Sharing the kinetic energy among the terms of the potential 0.25√r + 4r² + r³

In the continuum in three dimensions, H = −∇² + V(r) (ħ = 1, mass ½), with V(r) = 0.25√r + 4r² + r³. Bound the lowest level E for ℓ = 0, ℓ = 4 and ℓ = 6 by splitting H into three one-term problems. Errors, in brackets, are relative to the kinetic energy.

Bounds are rounded outwards (lower ones down, upper ones up), and the scaled levels ε are rounded down. Errors come from the printed numbers.

Give each term a share x of T = −∇². The lowest level of a sum is at least the sum of the lowest levels, which by scaling are 0.25^(4/5) x^(1/5) ε for 0.25√r, 2√x ε for 4r² and x^(3/5) ε for r³. Each ε is the level for coefficients of unit size. It depends on λ, where the centrifugal term is (λ² − ¼)/r². For r², ε = 2 + 2λ. Validated node counts bound ε from below in the other cases. The best shares make ⟨T⟩ equal in the pieces' own ground states. Next, λ²/r² can have its own shares y, so that a piece's kinetic part is proportional to x(−d²/dr² − 1/(4r²)) + yλ²/r², and its own λ is λ√(y/x). The best y make the pieces agree on ⟨1/r²⟩ too. Moments are uncertified, as is a piece's slack, which is its energy in the true state minus its lowest level. Errors are measured from the middle of the true level's interval.

For ℓ = 0, λ = 0.5, and the true level has 6.91275 < E < 6.91276, ⟨T⟩ ≈ 3.53 and ⟨1/r²⟩ ≈ 4.65. With ε = 1.83339, 3 and 3.45056, equal shares give 0.485 + 3.464 + 1.785, or E ≥ 5.73 (34%), and ⟨T⟩ ≈ 0.291, 5.20 and 3.21. Shares 0.0147, 0.7223 and 0.263 give 0.26006 + 5.09929 + 1.54833, or E ≥ 6.9076 (0.15%), with ⟨T⟩ ≈ 3.54, 3.53 and 3.53, and ⟨1/r²⟩ ≈ 5.38, 4.71 and 4.45. With both kinds of share:
term | x | y | own λ | ε | level | ⟨1/r²⟩ | share of slack
0.25√r | 0.012 | 0.0197 | 0.64064 | 1.90953 | 0.26008 | 4.66 | 23%
4r² | 0.718 | 0.7403 | 0.50771 | 3.01541 | 5.11021 | 4.65 | 20%
r³ | 0.27 | 0.24 | 0.47140 | 3.3761 | 1.53898 | 4.65 | 57%
This sums to E ≥ 6.9092 (0.10%), so y removes 31% of the error. The radial function exp(−½(r/b)²) has ⟨H⟩ ≈ 1.5/b² + 0.259263√b + 6b² + 2.25676b³. At b = 0.651 that is 3.53940 + 0.20919 + 2.54281 + 0.62263, so E ≤ 6.9141 (0.038%).

For ℓ = 4, λ = 4.5, and the true level has 26.323018 < E < 26.323019, ⟨T⟩ ≈ 13.9 and ⟨1/r²⟩ ≈ 0.558. With ε = 3.21233, 11 and 15.5358, equal shares give 0.85 + 12.70 + 8.04, or E ≥ 21.5 (35%), and ⟨T⟩ ≈ 0.510, 19.1 and 14.5. Shares 0.00536, 0.62664 and 0.368 give 0.37240 + 17.41533 + 8.52790, or E ≥ 26.3156 (0.053%), with ⟨T⟩ ≈ 13.9, 13.9 and 13.9, and ⟨1/r²⟩ ≈ 0.583, 0.561 and 0.551. With both kinds of share:
term | x | y | own λ | ε | level | ⟨1/r²⟩
0.25√r | 0.0034 | 0.00582 | 5.8875 | 3.52569 | 0.37316 | 0.558
4r² | 0.5866 | 0.63518 | 4.6826 | 11.3652 | 17.40917 | 0.558
r³ | 0.41 | 0.359 | 4.2108 | 14.5795 | 8.53912 | 0.558
This sums to E ≥ 26.3214 (0.012%), so y removes 78% of the error. The radial function r⁴ exp(−½(r/b)^2.1) has ⟨H⟩ ≈ 6.2776223/b² + 0.3643637√b + 19.282413b² + 11.255417b³. At b = 0.672 that is 13.901339 + 0.298689 + 8.707629 + 3.415619, so E ≤ 26.32328 (0.0019%).

For ℓ = 6, λ = 6.5, and the true level has 36.494150 < E < 36.494151, ⟨T⟩ ≈ 19.4 and ⟨1/r²⟩ ≈ 0.396. With ε = 3.65155, 15 and 22.4001, equal shares give 0.97 + 17.32 + 11.59, or E ≥ 29.8 (35%), and ⟨T⟩ ≈ 0.580, 26.0 and 20.9. Shares 0.00414, 0.59686 and 0.399 give 0.40200 + 23.17701 + 12.90725, or E ≥ 36.4862 (0.041%), with ⟨T⟩ ≈ 19.4, 19.4 and 19.4, and ⟨1/r²⟩ ≈ 0.410, 0.398 and 0.392. With both kinds of share:
term | x | y | own λ | ε | level | ⟨1/r²⟩
0.25√r | 0.0026 | 0.0044 | 8.4558 | 4.01552 | 0.40280 | 0.396
4r² | 0.5574 | 0.6036 | 6.7640 | 15.528 | 23.18617 | 0.396
r³ | 0.44 | 0.392 | 6.1352 | 21.1179 | 12.90394 | 0.396
This sums to E ≥ 36.4929 (0.0064%), so y removes 84% of the error. The radial function r⁶ exp(−½(r/b)^2.1) has ⟨H⟩ ≈ 8.677393/b² + 0.3941523√b + 25.93713b² + 17.28459b³. At b = 0.668 that is 19.446271 + 0.322146 + 11.573770 + 5.152150, so E ≤ 36.49434 (0.00098%).